Density-matrix bounds for fluorophosphaethyne (FCP) as P–C–F bends, (8e, 8o)

The model geometry is linear, with these bond lengths in Å: C–P 1.55; C–F 1.27. From there the angle P–C–F is set to θ = 90°, 105°, 120°, 135°, 150°, 165° and 180°. At each point H is the Coulomb Hamiltonian of 8 electrons in the 8 natural orbitals of a ¹A′ CASSCF/cc-pVDZ solution, with 11 inner orbitals (9 a′, 2 a″) kept full. This finite model is defined by its integrals in double precision, and its lower bounds say nothing about the continuum.

Orbitals at 165° (Cs labels; main atomic weights):
1 (a′): σ(C–F); F 2p 69%, C 2p 15%
2 (a′): σ(C–P); P 3p 46%, C 2s 31%
3 (a″): π(C–P); P 3p 53%, C 2p 46%
4 (a′): in-plane π(C–P); P 3p 51%, C 2p 45%
5 (a′): in-plane π*(C–P); P 3p 46%, C 2p 46%
6 (a″): π*(C–P); C 2p 49%, P 3p 45%
7 (a′): σ*(C–P, C–F); C 2s 44%, P 3p 30%
8 (a′): σ*(C–P, C–F); C 2p 47%, P 3p 16%, non-valence 11%

E(θ) is H's lowest singlet eigenvalue, in millihartree (mEh) from −477.957 hartree. The correlation energy will mean its depth below the restricted Hartree–Fock solution of H that is reached from Φ, the closed-shell determinant of these orbitals with most weight in that state. How do the lower bounds hold up along this path, and do MP2 or coupled cluster fall below them?

Energy bounds are rounded outwards (lower ones down, upper ones up), and MP2, CCSD and CCSD(T) energies towards E. The bounds' gaps, and the percentages that follow, come from the printed numbers.

⟨H⟩ is linear in the one- and two-electron density matrices (the moments), so its minimum under conditions that every state obeys is a lower bound, here certified in interval arithmetic. The minimizing moments are called the optimum. With annihilators a, occupations n = a†a and their total N, ⟨B†B⟩ ≥ 0 for any linear combination B of monomials aa (D), a†a† (Q) or a†a (G). For aaa (T1) or a†aa (T2), the three-electron terms cancel in ⟨B†B + BB†⟩ ≥ 0. The moments are spin-invariant, and obey the sum rules ⟨X(N − 8)⟩ = ⟨XS_z⟩ = 0 for X = 1 or a†a.

Full CI gives the trial state Ψ (¹A′), which is numerically exact, so the gaps below are the lower bounds' own slack.
θ | natural occupations | weight of Φ | correlation energy | E ≤
90° | 1.98 1.97 1.90 1.83 0.17 0.10 0.02 0.02 | 0.86 | 111 | 49.597
105° | 1.98 1.97 1.91 1.78 0.22 0.10 0.02 0.02 | 0.83 | 141 | −23.012
120° | 1.98 1.98 1.92 1.84 0.16 0.08 0.02 0.02 | 0.87 | 141 | −71.440
135° | 1.98 1.98 1.92 1.88 0.12 0.08 0.02 0.02 | 0.89 | 137 | −102.501
150° | 1.98 1.97 1.92 1.91 0.09 0.08 0.03 0.02 | 0.90 | 134 | −121.659
165° | 1.98 1.97 1.93 1.92 0.08 0.08 0.03 0.02 | 0.91 | 131 | −132.195
180° | 1.98 1.97 1.93 1.93 0.07 0.07 0.03 0.02 | 0.91 | 130 | −135.586

Lower bounds, with each gap as a share of the correlation energy:
θ | DQ | DQG | DQG+T1 | DQG+T1+T2
90° | −659 (638%) | 28.6 (19%) | 42.29 (6.6%) | 48.503 (0.99%)
105° | −701 (481%) | −42.70 (14%) | −30.00 (5.0%) | −24.117 (0.78%)
120° | −720 (460%) | −89.31 (13%) | −77.80 (4.5%) | −72.550 (0.79%)
135° | −736 (462%) | −119.00 (12%) | −108.35 (4.3%) | −103.572 (0.78%)
150° | −748 (467%) | −137.18 (12%) | −127.16 (4.1%) | −122.679 (0.76%)
165° | −757 (477%) | −147.06 (11%) | −137.51 (4.1%) | −133.172 (0.75%)
180° | −760 (480%) | −150.22 (11%) | −140.84 (4.0%) | −136.549 (0.74%)
mean seconds | 0.2 | 0.4 | 0.9 | 6.7

Next is the DQG optimum, uncertified. An eigenvalue is the least value of a condition's mean square over B with coefficients of norm 1 (– if above −10⁻⁵).
θ | DQG gap | largest difference from Ψ's occupations | T1 eigenvalue | T2 eigenvalue | gap closed by T1
90° | 20.997 | 0.029 | −0.016 | −0.022 | 65%
105° | 19.688 | 0.025 | −0.016 | −0.023 | 65%
120° | 17.87 | 0.023 | −0.014 | −0.018 | 64%
135° | 16.499 | 0.018 | −0.012 | −0.016 | 65%
150° | 15.521 | 0.015 | −0.011 | −0.014 | 65%
165° | 14.865 | 0.012 | −0.0098 | −0.013 | 64%
180° | 14.634 | 0.011 | −0.0093 | −0.012 | 64%

At 90°, where the DQG gap is largest in mEh, Ψ has the leading weights |22220000⟩ 0.856, |22202000⟩ 0.048, |22111100⟩ 0.036 (digits are occupations of that point's natural orbitals, in order). The DQG optimum violates T1, for example on orbitals 4 [mixed], 5 [nonbonding] and 6 [π*(C–P)]. Take B₁ = a₆↓a₅↑a₄↑ and B₂ = a₆↑a₅↑a₄↓ (braces are anticommutators).
rounded mean of | Ψ | DQG
{B₁†, B₁} = n₄↑n₅↑n₆↓ + (1−n₄↑)(1−n₅↑)(1−n₆↓) = 1 − n₄↑ − n₅↑ − n₆↓ + n₄↑n₅↑ + n₄↑n₆↓ + n₅↑n₆↓ | 0.0121 | 0.0096
{B₂†, B₂} = n₄↓n₅↑n₆↑ + (1−n₄↓)(1−n₅↑)(1−n₆↑) | 0.0063 | 0.0019
{B₁†, B₂} = [n₅↑ + (1−n₅↑)]a†₄↑a†₆↓a₆↑a₄↓ = a†₄↑a†₆↓a₆↑a₄↓ | 0.0051 | 0.0096
In the last column the cross term's size exceeds the Cauchy–Schwarz limit √(0.0096×0.0019) = 0.0043. For B = B₁ − B₂, ⟨B†B + BB†⟩ = 0.0096 + 0.0019 − 2×0.0096 = −0.0077, against 0.0082 in Ψ. Alone, this 2×2 block gains next to nothing.

That optimum also violates T2, for example on orbitals 3 [π(C–P)], 4 [mixed] and 6 [π*(C–P)]. Take B₁ = a†₆↓a₆↑a₃↑ and B₂ = a†₄↓a₄↑a₃↑.
rounded mean of | Ψ | DQG
{B₁†, B₁} = n₃↑n₆↑(1−n₆↓) + (1−n₃↑)(1−n₆↑)n₆↓ = n₆↓ + n₃↑n₆↑ − n₃↑n₆↓ − n₆↑n₆↓ | 0.012 | 0.008
{B₂†, B₂} = n₃↑n₄↑(1−n₄↓) + (1−n₃↑)(1−n₄↑)n₄↓ | 0.007 | 0.003
{B₁†, B₂} = [n₃↑ + (1−n₃↑)]a†₄↓a†₆↑a₆↓a₄↑ = a†₄↓a†₆↑a₆↓a₄↑ | 0.005 | 0.010
In the last column the cross term's size exceeds the Cauchy–Schwarz limit √(0.008×0.003) = 0.005. For B = B₁ − B₂, ⟨B†B + BB†⟩ = 0.008 + 0.003 − 2×0.010 = −0.009, against 0.009 in Ψ. Alone, this 2×2 block gains next to nothing.

At 165°, Ψ has the leading weights |22220000⟩ 0.905, |22111100⟩ 0.021, |22202000⟩ 0.020. The DQG optimum violates T1, for example on orbitals 1 [σ(C–F)], 2 [σ(C–P)] and 7, 8 [σ*(C–P, C–F)]. Take B₁ = a₈↑a₇↑a₁↑ and B₂ = a₈↑a₇↑a₂↑.
rounded mean of | Ψ | DQG
{B₁†, B₁} = n₁↑n₇↑n₈↑ + (1−n₁↑)(1−n₇↑)(1−n₈↑) = 1 − n₁↑ − n₇↑ − n₈↑ + n₁↑n₇↑ + n₁↑n₈↑ + n₇↑n₈↑ | 0.0008 | 0.0008
{B₂†, B₂} = n₂↑n₇↑n₈↑ + (1−n₂↑)(1−n₇↑)(1−n₈↑) | 0.0027 | 0.0002
{B₁†, B₂} = [n₇↑n₈↑ − (1−n₇↑)(1−n₈↑)]a†₁↑a₂↑ = −(1 − n₇↑ − n₈↑)a†₁↑a₂↑ | 0.0010 | 0.0027
In the last column the cross term's size exceeds the Cauchy–Schwarz limit √(0.0008×0.0002) = 0.0004. For B = B₁ − B₂, ⟨B†B + BB†⟩ = 0.0008 + 0.0002 − 2×0.0027 = −0.0044, against 0.0015 in Ψ. Alone, this 2×2 block gives E ≥ −146.71, closing 2.4% of the gap.

That optimum also violates T2, for example on orbitals 4 [in-plane π(C–P)], 5 [in-plane π*(C–P)] and 6 [π*(C–P)]. Take B₁ = a†₆↑a₅↑a₄↑ and B₂ = a†₆↓a₅↑a₄↓.
rounded mean of | Ψ | DQG
{B₁†, B₁} = n₄↑n₅↑(1−n₆↑) + (1−n₄↑)(1−n₅↑)n₆↑ = n₆↑ + n₄↑n₅↑ − n₄↑n₆↑ − n₅↑n₆↑ | 0.0053 | 0.0040
{B₂†, B₂} = n₄↓n₅↑(1−n₆↓) + (1−n₄↓)(1−n₅↑)n₆↓ | 0.0097 | 0.0038
{B₁†, B₂} = −[n₅↑ + (1−n₅↑)]a†₄↑a†₆↓a₆↑a₄↓ = −a†₄↑a†₆↓a₆↑a₄↓ | −0.0035 | −0.0063
In the last column the cross term's size exceeds the Cauchy–Schwarz limit √(0.0040×0.0038) = 0.0039. For B = B₁ + B₂, ⟨B†B + BB†⟩ = 0.0040 + 0.0038 − 2×0.0063 = −0.0048, against 0.0080 in Ψ. Alone, this 2×2 block gives E ≥ −147.01, closing 0.3% of the gap.

At 180°, Ψ has the leading weights |22220000⟩ 0.907, |22111100⟩ 0.021, |22022000⟩ 0.018. The DQG optimum violates T1, for example on orbitals 1 [σ(C–F)], 2 [σ(C–P)] and 7, 8 [σ*(C–P, C–F)]. Take B₁ = a₈↑a₇↑a₂↑ and B₂ = a₈↑a₇↑a₁↑.
rounded mean of | Ψ | DQG
{B₁†, B₁} = n₂↑n₇↑n₈↑ + (1−n₂↑)(1−n₇↑)(1−n₈↑) = 1 − n₂↑ − n₇↑ − n₈↑ + n₂↑n₇↑ + n₂↑n₈↑ + n₇↑n₈↑ | 0.0031 | 0.0009
{B₂†, B₂} = n₁↑n₇↑n₈↑ + (1−n₁↑)(1−n₇↑)(1−n₈↑) | 0.0006 | 0.0004
{B₁†, B₂} = [n₇↑n₈↑ − (1−n₇↑)(1−n₈↑)]a†₂↑a₁↑ = −(1 − n₇↑ − n₈↑)a†₂↑a₁↑ | −0.0011 | −0.0032
In the last column the cross term's size exceeds the Cauchy–Schwarz limit √(0.0009×0.0004) = 0.0006. For B = B₁ + B₂, ⟨B†B + BB†⟩ = 0.0009 + 0.0004 − 2×0.0032 = −0.0051, against 0.0015 in Ψ. Alone, this 2×2 block, the better of two tried, gives E ≥ −149.71, closing 3.5% of the gap.

MP2, CCSD (iterated from the CISD amplitudes) and CCSD(T) are floating-point values for the same H, on the restricted Hartree–Fock solution that Φ relaxes to.
θ | HOMO–LUMO gap (hartree) | MP2 | CCSD | CCSD(T)
90° | 0.43 | 92.2 | 55.9 | 50.78
105° | 0.42 | 15.7 | −17.5 | −22.63
120° | 0.45 | −48.8 | −68.2 | −70.00
135° | 0.50 | −86.6 | −99.9 | −100.91
150° | 0.54 | −108.6 | −119.3 | −120.11
165° | 0.58 | −120.4 | −130.0 | −130.71
180° | 0.59 | −124.1 | −133.4 | −134.12
All the values shown lie above the upper bounds, and so above E.

One point's lower bound and another's upper bound enclose E(90°) − E(180°), which the trial energies put at 185.183.
conditions | at least | at most | width over that
DQG | 28.6 − (−135.586) = 164.186 | 49.597 − (−150.22) = 199.817 | 19%
DQG+T1 | 42.29 − (−135.586) = 177.876 | 49.597 − (−140.84) = 190.437 | 6.8%
DQG+T1+T2 | 48.503 − (−135.586) = 184.089 | 49.597 − (−136.549) = 186.146 | 1.1%
DQG+T1+T2 proves that 180° is the lowest of these points in this orbital space, whereas DQG+T1 cannot rule out 165°.